Ising model on the garnet lattice, with J₁, J₂, Y and h

The infinite garnet lattice has sites (0,2,−3), (−1,0,−2), (3,0,−2), (0,−2,−1), (2,−3,0), (−2,−1,0), (2,1,0), (−2,3,0), (0,2,1), (−3,0,2), (1,0,2), (0,−2,3), repeated with periods (4,4,4), (4,−4,4) and (−4,4,4), with metric R² = x² + y² + z². Each site has a spin σ = ±1, and H = Σ J σᵢσⱼ + Σ Y σᵢσⱼσₖσₗ − Σ h σᵢ, counting each pair once, with couplings labelled by symmetry class. Y acts on every image of the tetrahedron (−2,−1,0), (2,1,0), (0,2,1), (1,0,2) (4 per site).

class | R² | example | pairs per site
1 | 6 | (2,1,0) to (0,2,1) | 2
2 | 14 | (−2,−1,0) to (0,2,1) | 4

Bound the ground-state energy per site, E₀, for (J₁, J₂, Y, h) = (3, 2, 1, 4), (3, −1, −1, 1) and (4, −1, 1, 17).

With spatial averages M = ⟨σ⟩, C = ⟨σᵢσⱼ⟩ and U = ⟨σᵢσⱼσₖσₗ⟩, the energy per site is E = 2J₁C₁ + 4J₂C₂ + 4YU − hM. An inequality that holds in every state of a small cluster can be averaged over all the cluster's symmetry images. That makes it a linear constraint on these moments in any configuration, periodic or not. Below, a, b, c, … are the values on a cluster's sites, in order, and brackets give the classes of their pairs. Each step adds a constraint that the last optimum violates, and minimizes E again. The steps were picked from a wider search, with the final certificate known.

For (3, 2, 1, 4), E = −4M + 6C₁ + 8C₂ + 4U. Term by term, E ≥ −22 at the moments (M, C₁, C₂, U) = (1, −1, −1, −1).
On the pair a (−2,−1,0), b (0,2,1) [in class 2], L₁ = ⟨(1−a)(1−b)⟩ = 1 − 2M + C₂ ≥ 0. It was −2 at the last optimum; now linear programming gives E ≥ −18 at (0, −1, −1, −1).
On the triangle a (−2,−1,0), b (0,2,1), c (1,0,2) [bc in class 1; ab, ac in 2], ⟨(a+b+c)²⟩ = 3 + 2C₁ + 4C₂ ≥ 1, as the sum is odd, so L₂ = 1 + C₁ + 2C₂ ≥ 0. It was −2; now E ≥ −12 at (1/2, −1, 0, −1).
On (2,1,0), (0,2,1) [in class 1], L₃ = ⟨(1−a)(1−b)⟩ = 1 − 2M + C₁ ≥ 0. It was −1; now E ≥ −10 at (1/3, −1/3, −1/3, −1).
On the tetrahedron a (−2,−1,0), b (2,1,0), c (0,2,1), d (1,0,2), add these lines, whose means follow the arrows:
  bc → C₁
  ad → C₂
  abcd → U
Over 2⁴ states the least sum is −1, so L₄ = 1 + C₁ + C₂ + U ≥ 0. It was −2/3; now E ≥ −22/3 at (1/3, −1/3, −1/3, −1/3).
The certificate is E + 22/3 = (4/3)L₁ + (4/3)L₂ + (2/3)L₃ + 4L₄, in which no term is negative. From above, a search of periodic cells suggests σ = −1 only where z ≡ 1 mod 2 (12-site cell). Per cell 16 of 24 and 32 of 48 pairs are antiparallel, which matches the optimum, so E₀ = −22/3.
Relative to the ordering energy (a uniformly random configuration’s energy minus this one’s), 22/3, the gap went 200%, 145%, 64%, 36%, 0, and dropping one constraint reopens it to 36% (L₁), 36% (L₂), 9.1% (L₃) or 36% (L₄). For general couplings the multipliers are (4J₂ + 4Y + h − 4J₁)/3 on L₁, (4J₁ + 8J₂ − 16Y − h)/6 on L₂, (8J₁ − 8J₂ − 8Y + h)/6 on L₃ and 4Y on L₄. Varying h alone, the proof holds for 0 ≤ h ≤ 12.

For (3, −1, −1, 1), E = −M + 6C₁ − 4C₂ − 4U. With L₁ to L₄, E ≥ −14 at (0, −1, 1, 1).
On the sites of L₂, (b+c−a)² ≥ 1 gives L₅ = 1 + C₁ − 2C₂ ≥ 0. It was −2; now E ≥ −10 at (0, −1, 0, 1).
On (2,1,0), (0,2,1), (1,0,2) [all pairs in class 1], (a+b+c)² ≥ 1 gives L₆ = 1 + 3C₁ ≥ 0. It was −2; now E ≥ −23/3 at (1/3, −1/3, 1/3, 1).
On the sites of L₄, add:
  bc → C₁
  −ad → −C₂
  −abcd → −U
Over 2⁴ states the least sum is −1, so L₇ = 1 + C₁ − C₂ − U ≥ 0. It was −2/3; now E ≥ −5 at (1/3, −1/3, 1/3, 1/3).
On the sites of L₄, add:
  −(a + b + c + d) → −4M
  bc + bd + cd → 3C₁
  −abcd → −U
Over 2⁴ states the least sum is −2, so L₈ = 2 − 4M + 3C₁ − U ≥ 0. It was −2/3; now E ≥ −29/6 at (1/6, −1/3, 1/3, 1/3).
On the sites of L₄, add:
  −(a + b) → −2M
  bc + bd + cd → 3C₁
  −(ac + ad) → −2C₂
  −abcd → −U
Over 2⁴ states the least sum is −2, so L₉ = 2 − 2M + 3C₁ − 2C₂ − U ≥ 0. It was −1/3; now E ≥ −43/9 at (1/9, −1/3, 1/9, 5/9).
On a (−1,0,−2), b (−2,−1,0), c (2,1,0), d (0,2,1), e (1,0,2), add:
  ab → C₁
  −(acde + bcde) → −2U
Over 2⁵ states the least sum is −1, so L₁₀ = 1 + C₁ − 2U ≥ 0. It was −4/9; now E ≥ −14/3 at (0, −1/3, 1/3, 1/3).
The certificate is E + 14/3 = (3/2)L₅ + (5/12)L₆ + (1/2)L₉ + (7/4)L₁₀. Take σ = −1 only where 3x + z ≡ 5, 6, 7 mod 8 (12-site cell). Per cell 16 of 24 and 16 of 48 pairs are antiparallel, which matches the optimum, so E₀ = −14/3.
Relative to the ordering energy, 14/3, the gap went 200%, 114%, 64%, 7.1%, 3.6%, 2.4%, 0, and dropping one constraint reopens it to 18% (L₆), 3.6% (L₉) or 2.4% (L₁₀). Dropping just L₅ costs nothing. As M = (1/2)L₅ + (1/4)L₆ − (1/2)L₉ + (1/4)L₁₀, any configuration within ε of E₀ has −ε ≤ M ≤ (3/5)ε.

For (4, −1, 1, 17), E = −17M + 8C₁ − 4C₂ + 4U. With L₁ to L₁₀, E ≥ −17 at (1, 1, 1, −1).
On the sites of L₄, add:
  a − (b + c + d) → −2M
  cd → C₁
  −(ac + ad) → −2C₂
  abcd → U
Over 2⁴ states the least sum is −2, so L₁₁ = 2 − 2M + C₁ − 2C₂ + U ≥ 0. It was −2; now E ≥ −25/2 at (1/2, 0, 0, −1).
On the sites of L₁₀, add:
  ab → C₁
  acde + bcde → 2U
Over 2⁵ states the least sum is −1, so L₁₂ = 1 + C₁ + 2U ≥ 0. It was −1; now E ≥ −59/5 at (3/5, 1/5, 1/5, −3/5).
On the octahedron a (−1,0,−2), b (0,−2,−1), c (−2,−1,0), d (2,1,0), e (0,2,1), f (1,0,2), add:
  −(ad + ae + bd + bf + ce + cf) → −6C₂
  2(abcd + abce + abcf + adef + bdef + cdef) → 12U
Over 2⁶ states the least sum is −6, so L₁₃ = 1 − C₂ + 2U ≥ 0. It was −2/5; now E ≥ −34/3 at (2/3, 1/3, 1/3, −1/3).
The certificate is E + 34/3 = (1/2)L₁ + (19/3)L₃ + (5/3)L₁₁ + (7/6)L₁₃. Take σ = −1 only at (0,2,1), (0,−2,3), with periods (4,4,4), (4,−4,4), (−4,4,4) (12-site cell). Per cell 8 of 24 and 16 of 48 pairs are antiparallel, which matches the optimum, so E₀ = −34/3.
Relative to the ordering energy, 34/3, the gap went 50%, 10%, 4.1%, 0, and dropping one constraint reopens it to 2.9% (L₁), 11% (L₃), 15% (L₁₁) or 4.1% (L₁₃). For general couplings the multipliers are (h − 4J₁)/2 on L₁, (10J₁ + 8J₂ + 4Y − h)/3 on L₃, (h − 4J₁ − 8J₂ − 4Y)/3 on L₁₁ and (4J₁ + 8J₂ + 16Y − h)/6 on L₁₃. Varying h alone, the proof holds for 16 ≤ h ≤ 24. Below 16 the structure is beaten by σ = −1 only where 3x + z ≡ 5, 7 mod 8 (12-site cell), with moments (1/3, −1/3, 1/3, −1/3). Above 24 it is beaten by σ = +1 everywhere, with moments (1, 1, 1, 1).

The searches whose results were kept took 1 s.